Choosing moments to bound the energy of an acyclic C₁₂H₁₄ hydrocarbon in the Pariser–Parr–Pople model

The molecule is C₁₂H₁₄, with the SMILES C=CC(=C)C(C=C)=C(C=C)C=C. Its 12 carbons, numbered in that order, have one π orbital each, and the 11 bonds are 1–2–3–4, 5–6–7, 8–9–10, 11–12, 3–5, 5–8 and 8–11. The Hamiltonian is H = −Σ tᵢⱼhᵢⱼ + U Σ nᵢ↑nᵢ↓ + Σ Vᵢⱼ(nᵢ − 1)(nⱼ − 1), where hᵢⱼ = Σσ (c†ᵢσ cⱼσ + h.c.) hops along a bond. The hopping tᵢⱼ is 2.2 eV on 2–3, 3–5, 5–6, 8–9 and 8–11, and 2.6 eV on the other bonds, with U = 11.13 eV. The geometry is idealized as flat, with bonds of 1.4 Å and 120° angles; 1–2–3–5, 2–3–5–8, 8–5–6–7, 3–5–8–9, 5–8–9–10 and 5–8–11–12 are trans. The last sum has each pair of atoms once. At r Å apart, Vᵢⱼ is the Mataga–Nishimoto form U/(1 + Ur/14.4) rounded to 0.01 eV, which at the shortest distances gives 5.35 eV at 1.40 Å, 3.87 eV at 2.425 Å and 3.52 eV at 2.80 Å.

E₀ is the lowest energy of this finite lattice model with 12 π electrons. Which of 10 families of constraints raise a lower bound on it most cheaply?

Bounds are rounded outwards (lower ones down, upper ones up), and in the table of candidates, shares between 1.5% and 2% are rounded down. Unless stated otherwise, gaps and percentages come from the printed numbers.

The Hückel levels are ±5.288, ±3.983, ±3.109, ±2.600, ±1.897 and ±0.957 eV, so 12 free electrons close a shell below a gap of 1.914 eV, at a total of −35.67 eV. With the interaction, the best determinant found, which breaks spin symmetry with |n↑ − n↓| up to 0.66, gives E₀ ≤ −18.526 eV, and a Lanczos vector of spin 0 over 853,776 determinants gives E₀ ≤ −21.666 eV. Their difference, 3.140 eV, serves as the correlation energy.

A ground state makes the matrix ⟨A†B⟩ positive semidefinite for A, B in any list of operators, and has ⟨A†(Σnᵢ − 12)⟩ = 0, so the least ⟨H⟩ under these conditions is a lower bound. The first list has 1, cᵢσ, nᵢ, nᵢ↑nᵢ↓, cᵢ↑cᵢ↓, the spins Sᵢ and their adjoints. Averaging over spin rotations and particle–hole conjugation leaves 312 unknown moments, and the bound is −35.666 eV, which up to rounding is no better than dropping the interaction. No state has the optimal moments found. They make atom 2 empty, single and double with probabilities p₀ = 0.000, p₁ = 1.000 and p₂ = 0.000, for which Cauchy–Schwarz limits √(⟨h₁₂⟩² + ⟨h₂₃⟩²) to √(8p₁)(√p₀ + √p₂) = 0.00, yet they have √(1.860² + 0.725²) = 2.00.

At atom 3 the equations of motion are
  [c₃↑, H] = −2.2c₂↑ − 2.6c₄↑ − 2.2c₅↑ + 11.13n₃↓c₃↑ + φc₃↑,
  [n₃↓c₃↑, H] = 11.13n₃↓c₃↑ + φn₃↓c₃↑ − 2.2(n₃↓c₂↑ − S⁻₃c₂↓ + c†₂↓c₃↑c₃↓) − 2.6(n₃↓c₄↑ − S⁻₃c₄↓ + c†₄↓c₃↑c₃↓) − 2.2(n₃↓c₅↑ − S⁻₃c₅↓ + c†₅↓c₃↑c₃↓),
where φ = 5.35(n₂ − 1) + 5.35(n₄ − 1) + 5.35(n₅ − 1) + 3.87(n₁ − 1) + … is the potential of the other atoms.
They suggest some of these 10 candidates, each taken together with adjoints, spin-rotated images and i ↔ j:
- Hubbard operators: nᵢ↓cᵢ↑ on the 12 atoms
- spin-flip hops: c†ᵢ↑cⱼ↓ on the 11 bonds
- triplet pairs: cᵢ↑cⱼ↑ on the 11 bonds
- spin-dressed electrons: Sᶻᵢcⱼ↑ + S⁻ᵢcⱼ↓ on the 11 bonds
- charge-dressed electrons: nᵢcⱼ↑ on the 11 bonds
- spin twists: Sᵢ×Sⱼ on the 11 bonds
- spin-dressed Hubbard operators: Sᶻᵢ(nⱼ↓ − ½)cⱼ↑ + S⁻ᵢ(nⱼ↑ − ½)cⱼ↓ on the 11 bonds
- distant spin dressings: Sᶻᵢcₖ↑ + S⁻ᵢcₖ↓ on the 13 pairs i, k two bonds apart
- distant charge dressings: nᵢcₖ↑ on the 13 pairs i, k two bonds apart
- two-site density matrices: ρ ⪰ 0 on the 11 bonds

Each round tries every candidate left. The table gives the share of the remaining gap that it closes, and in brackets the moments that it adds. Of those that close at least 2% and a third of the round's largest share, the best per added moment is kept. A row ends when its family is kept. We stop after six rounds. Figures for sets whose bounds aren't printed use unrounded values.

candidate | round 1 | round 2 | round 3 | round 4 | round 5 | round 6
Hubbard operators | 80% (96) | 65% (85)
spin-flip hops | 18% (110) | 19% (110) | 0% (110) | 0% (110) | 6% (97) | 3% (97)
triplet pairs | 0% (55) | 0% (55) | 0% (55) | 0% (55) | 0% (42) | 0% (42)
spin-dressed electrons | 0% (218) | 45% (207) | 29% (317) | 34% (485)
charge-dressed electrons | 65% (218) | 37% (207) | 39% (317)
spin twists | 0% (55) | 13% (55) | 0% (55) | 0% (55) | 4% (55) | 1.5% (55)
spin-dressed Hubbard operators | 0% (244) | 17% (233) | 19% (317) | 17% (485) | 14% (640) | 22% (810)
distant spin dressings | 0% (274) | 10% (274) | 14% (404) | 19% (632) | 16% (808) | 25% (1004)
distant charge dressings | 0% (274) | 5% (274) | 21% (404) | 39% (597) | 48% (767)
two-site density matrices | 46% (11)

round | added | moments | largest block | seconds for the kept set | E₀ ≥ | gap/correlation energy
1 | two-site density matrices | 323 | 13 | 0.1 | −29.286 | 243%
2 | Hubbard operators | 408 | 24 | 0.2 | −24.344 | 85%
3 | charge-dressed electrons | 725 | 46 | 0.2 | −23.295 | 52%
4 | spin-dressed electrons | 1210 | 68 | 0.7 | −22.746 | 34%
5 | distant charge dressings | 1977 | 94 | 2.0 | −22.232 | 18%
6 | spin-dressed Hubbard operators | 2787 | 116 | 5.0 | −22.109 | 14%

The spin-dressed electrons work together with the two-site density matrices: they raise the bound by under 0.001 eV in round 1, but by 3.391 eV in round 2. Once the Hubbard operators are in, the gain from spin-dressed electrons falls from 3.391 eV to 0.788 eV. Leaving one family out of the final set multiplies its gap by 1.06 (two-site density matrices), 2.2 (Hubbard operators), 2.9 (charge-dressed electrons), 1.77 (spin-dressed electrons), 2.1 (distant charge dressings) and 1.28 (spin-dressed Hubbard operators).

Here are some uncertified moments of the optima found, beside the trial state's. Spin correlations are left out where the energy needn't fix them yet.

moment | round 1 | round 2 | round 6 | trial state
⟨n₁↑n₁↓⟩ | 0.095 | 0.122 | 0.131 | 0.129
⟨n₂↑n₂↓⟩ | 0.095 | 0.147 | 0.149 | 0.146
⟨n₃↑n₃↓⟩ | 0.063 | 0.164 | 0.165 | 0.162
⟨n₄↑n₄↓⟩ | 0.063 | 0.108 | 0.125 | 0.128
⟨n₅↑n₅↓⟩ | 0.048 | 0.153 | 0.158 | 0.161
⟨h₁₂⟩ | 1.566 | 1.623 | 1.655 | 1.664
⟨h₂₃⟩ | 1.191 | 0.774 | 0.650 | 0.604
⟨h₃₄⟩ | 1.319 | 1.464 | 1.520 | 1.565
⟨h₃₅⟩ | 0.859 | 0.790 | 0.698 | 0.624
⟨h₅₆⟩ | 1.134 | 0.857 | 0.714 | 0.645
⟨S₁·S₂⟩ | – | – | −0.491 | −0.503
⟨S₂·S₃⟩ | – | – | −0.084 | −0.074
⟨S₃·S₄⟩ | – | – | −0.422 | −0.445
⟨S₃·S₅⟩ | – | – | −0.117 | −0.077

The mean occupations per one-electron orbital, each rounded on its own, are:

level | round 1 | round 2 | round 6 | trial state
−5.288 | 1.993 | 1.976 | 1.944 | 1.938
−3.983 | 1.930 | 1.954 | 1.918 | 1.905
−3.109 | 1.946 | 1.922 | 1.895 | 1.884
−2.600 | 2.000 | 1.893 | 1.879 | 1.876
−1.897 | 1.960 | 1.825 | 1.845 | 1.843
−0.957 | 1.911 | 1.612 | 1.703 | 1.756
0.957 | 0.089 | 0.388 | 0.297 | 0.244
1.897 | 0.041 | 0.175 | 0.155 | 0.157
2.600 | 0.000 | 0.106 | 0.120 | 0.124
3.109 | 0.054 | 0.078 | 0.105 | 0.116
3.983 | 0.070 | 0.046 | 0.082 | 0.095
5.288 | 0.007 | 0.024 | 0.056 | 0.062

With the multipliers checked in interval arithmetic, the families kept give −22.109 ≤ E₀ ≤ −21.666 eV.